Two qubits with YY coupling, and one mode with longitudinal coupling

With Pauli matrices X, Y, Z and an untruncated oscillator a, in units of a's quantum,
H = 0.5(Z₁ + Z₂) + 0.5Y₁Y₂ + a†a + 0.5(Z₁ + Z₂)(a + a†).
Bound the ground energy E from below, by sums of squares and by constraints on the ground state's moments.

Bounds are rounded outwards (lower ones down, upper ones up). Gaps and percentages come from the printed numbers, unless stated otherwise.

H is real and commutes with Z₁Z₂ and the relabelling (2 → 1, 1 → 2). A Ritz state with up to 12 quanta gives E ≤ −2.04698014, which is S ≈ 0.929 below the uncoupled level at −1.118. Dropping the square A†A with A = 0.5(Z₁ + Z₂) + a leaves −0.5 + 0.5(Z₁ + Z₂) + 0.5(Y₁Y₂ − Z₁Z₂), so E ≥ −2.1181, a gap of 0.077 S.

Any other squares A†A may be dropped too, if what remains acts on the qubits alone. Letting A combine a, a† and qubit operators of the same symmetry gives −2.0528, closing 92% of that gap. Further terms in A, the best pair first, with the runners-up in brackets:
X₁X₂a and X₁X₂a†: −2.0511, 94% closed (in their place, the pair with Y₁Y₂a would reach about −2.0511 and that with Z₁Z₂a −2.0528).

Allowing every A that is linear in the oscillator is the same as minimizing ⟨H⟩ over moments of degree 2 with all ⟨A†A⟩ ≥ 0, and gives −2.047004. An eigenstate also has ⟨[H, O]⟩ = 0, which that optimum violates. Of the most violated cases, these four gain most, with shares from unrounded bounds:
[H, X₁X₂a] = 0.5i(X₁Y₂ + Y₁X₂) − X₁X₂a + i(X₁Y₂a + Y₁X₂a) + i(X₁Y₂a² + X₁Y₂a†a + Y₁X₂a² + Y₁X₂a†a) has the mean −0.0051. Imposed alone, it closes 13% of what is left.
[H, Y₁Y₂a] = −0.5i(X₁Y₂ + Y₁X₂) − i(X₁Y₂a + Y₁X₂a) − Y₁Y₂a − i(X₁Y₂a² + X₁Y₂a†a + Y₁X₂a² + Y₁X₂a†a) has the mean 0.0051. Imposed alone, it closes 13% of what is left.
[H, Z₁a²] = −a − Z₁Z₂a − 2Z₁a² + iX₁Y₂a² has the mean −0.0026. Imposed alone, it closes 3.3% of what is left.
[H, iX₁Y₂a] = 0.5(X₁X₂ − Y₁Y₂) + Z₁a + X₁X₂a − Y₁Y₂a − iX₁Y₂a + X₁X₂a² + X₁X₂a†a − Y₁Y₂a² − Y₁Y₂a†a has the mean 0.0051. Imposed alone, it closes 2.8% of what is left.
A ground state has ⟨O†[H, O]⟩ ≥ 0 as well, since O cannot lower its energy. One case limits the fourth moment:
O = a²: ⟨Z₁a†²a + Z₂a†²a + 2a†²a²⟩ ≤ 0.

In the table O runs over the products whose commutator fits the degree, and ⟨Oᵢ†[H, Oⱼ]⟩ is a positive matrix.
constraints | moments | lower bound | gap/S | time
degree 2: squares | 21 | −2.047004 | 2.6e-5 | 10 ms
and [H, O] | 21 | −2.0469895 | 1.0e-5 | 20 ms
and O†[H, O] | 21 | −2.0469895 | 1.0e-5 | 40 ms
degree 4: squares alone | 50 | −2.047004 | 2.6e-5 | 30 ms
and O†[H, O] for O = a² | 50 | −2.0469850 | 5.2e-6 | 30 ms
and [H, O] | 50 | −2.0469825 | 2.5e-6 | 40 ms
and O†[H, O] | 50 | −2.04698029* | 1.6e-7 | 60 ms
*Proved, but the solver was too inaccurate to tell whether these constraints give more.
Squares of degree 4 alone gain nothing, as their quartic terms cannot cancel. The solver's residuals are bounded with the ground state's ‖aᵏψ‖ ≤ 1, which follows from taking those powers for O. Maximizing ⟨H⟩ under the last row's constraints gives E ≤ −2.0469799 with no trial state.

With ⟨H⟩ held below the Ritz bound, the sixth row encloses these moments of the equal mixture of ground states:
moment | first row's optimum (uncertified) | proved
⟨Z₁⟩ | −0.979 | [−0.9796, −0.9795]
⟨Y₁Y₂⟩ | −0.187 | [−0.1872, −0.1871]
⟨Z₁a⟩ | −0.968 | [−0.9676, −0.9675]
⟨a²⟩ | 0.968 | [0.9675, 0.9676]
⟨a†a⟩ | 0.961 | [0.9613, 0.9614]